O(3) quantum rotors on the strained honeycomb lattice

Each site of the infinite strained honeycomb lattice (zigzag chains, joined by vertical bonds) has a unit vector n with 3 components, whose squared angular momentum L² has levels l(l + 1). A site has 2 zigzag bonds and 1 vertical bond.
H = ½ Σ L_i² − (2/3) Σ_zigzag n_i·n_j − (4/3) Σ_vertical n_i·n_j.
Bound the ground-state energy per site, e.

Bounds are rounded outwards (lower ones down, upper ones up). Gaps come from the printed bounds.

Write the coupling as −(4/3)n·γn, where the matrix γ has 1/4 on zigzag bonds and 1/2 on vertical bonds. Then −1 ≤ γ ≤ 1, and dropping L² gives e ≥ −4/3. Next give each bond the share |γ_ij| of its ends' kinetic energy. Its ground state is rotation invariant, and there it is |γ_ij| times the pendulum L² − (8/3) cos θ, with cos θ = n_i·n_j, which is tridiagonal on the zonal harmonics C_l, since cos θ C_l = ((l + 1)C_(l+1) + l C_(l−1))/(2l + 1). Its off-diagonal entries are negative, so putting any positive numbers in place of the C_l bounds it by the least ratio of a row's value to its C_l. Successive ratios C_l/C_(l−1) = 0.339, 0.158, 0.0893, 0.0611, 1, 1, … give at least −0.9044. The shares add up to ½ per site, so e ≥ −0.453.

Completing a square gives L_i² ≥ div F_i − F_i² for any tangent field F_i. For a matrix B = b(γ), let F_i be the part of (Bn)_i tangent to the sphere, and s = n_i·(Bn)_i. Then L_i² ≥ 2(B_ii − s) + s² − (Bn)_i², and s² − 2s ≥ −1. What is left of H is a quadratic form in unit vectors, which its extreme eigenvalue bounds, so
e ≥ tr b − 1/2 − ½ max(b² + (8/3)γ),
with the trace taken per site and the maximum over −1 ≤ γ ≤ 1. Closed walks, with steps u = 1/4 and v = 1/2, give tr γ² = 2u² + v² = 3/8, tr γ⁴ = 6u⁴ + 8u²v² + v⁴ = 27/128 and tr γ⁶ = 20u⁶ + 54u⁴v² + 18u²v⁴ + v⁶ = 147/1024, while tr γ = tr γ³ = tr γ⁵ = 0.
b = 1.513 − 0.881γ has tr b = 1.513 and b² + (8/3)γ = 2.289169 + (1141/1500000)γ + 0.776161γ² ≤ 3.0661, so e ≥ −0.521.
b = 1.664 − 0.916γ − 0.315γ² has tr b ≈ 1.54588 and b² + (8/3)γ = 2.768896 − (17896/46875)γ − 0.209264γ² + 0.57708γ³ + 0.099225γ⁴ ≤ 2.8542, so e ≥ −0.382.
b = 1.669 − 0.799γ − 0.329γ² − 0.196γ³ has tr b ≈ 1.54563 and b² + (8/3)γ = 2.785561 − (593/1500000)γ − 0.459801γ² − 0.128506γ³ + 0.421449γ⁴ + 0.128968γ⁵ + 0.038416γ⁶ ≤ 2.7857, so e ≥ −0.348.
The spherical model's b = √(8/3 − (8/3)γ) has tr b ≥ 1.5307 by Gauss quadrature, so e ≥ −0.303, which is the spin-wave energy less 1/2.

From above, independent rotors with |ψ|² = exp(κ cos θ) have ⟨cos θ⟩ = m(κ) = coth κ − 1/κ and energy ¼κm − (4/3)m². At κ = 2.3, m = 0.5855 and e ≤ −0.120. Let h = (8/3)γn. The Jastrow state |ψ|² = exp(½β Σ n·h) has, by parts, the energy (¼β − ½)⟨n·h⟩. Take β = 0.77. Given the neighbours, n·h has the mean |h|m(β|h|). As m(x)/x falls, |h| ≤ 8/3, and ⟨h²⟩ ≥ 8/3 by Griffiths' inequality, ⟨n·h⟩ ≥ m(154/75) ≥ 0.5464, and e ≤ −0.168. Let |ψ|² be the distribution of the directions of Gaussian vectors, each component with covariance R = (8/3 + 0.11 − (8/3)γ)^(−1/2). Their correlation ρ ≥ 0.2019 and 0.3243 across bonds gives ⟨n_i·n_j⟩ = (8/(3π))ρ ₂F₁(½, ½; 5/2; ρ²) ≥ 0.1720 and 0.2782. The kinetic energy is ⅛ of the Fisher information under rotations, which forgetting the lengths can't raise. So it is at most ¾(R_ii (R⁻¹)_ii − 1) ≤ 0.1461, and e ≤ 0.1461 − 2/3 × 0.1720 − 2/3 × 0.2782 ≤ −0.154.

The table collects the lower bounds, by the degree of b. Gaps to −0.168 are relative to the best trial state's |e|, 0.168.
method | e ≥ | gap | seconds
single bonds | −0.453 | 170% | –
degree 1 | −0.521 | 210% | 0.005
degree 2 | −0.382 | 127% | 0.008
degree 3 | −0.348 | 107% | 0.01
degree 5 | −0.316 | 88% | 0.02
degree 8 | −0.308 | 83% | 0.05
square root | −0.303 | 80% | 0.09
So −0.303 ≤ e ≤ −0.168. Second-order perturbation theory gives −(4/9 + 1/2 × 16/9)/6 ≈ −0.222, which isn't excluded. Spin waves give −4/3 + 1.531 ≈ 0.20, above a trial state.

With N components, the coupling scaled as N(N − 1), and the better lower bound's gap relative to the size of the upper bound:
N | factor | e ≥ (bonds) | e ≥ (square root) | e ≤ | state | gap
2 | 1/3 | −0.157 | −0.128 | −0.057 | Jastrow | 125%
5 | 10/3 | −1.464 | −0.856 | −0.580 | Gaussian | 48%
9 | 12 | −5.16 | −2.79 | −2.26 | Gaussian | 23%
16 | 40 | −16.97 | −8.85 | −7.88 | Gaussian | 12%
32 | 496/3 | −69.62 | −35.47 | −33.48 | Gaussian | 5.9%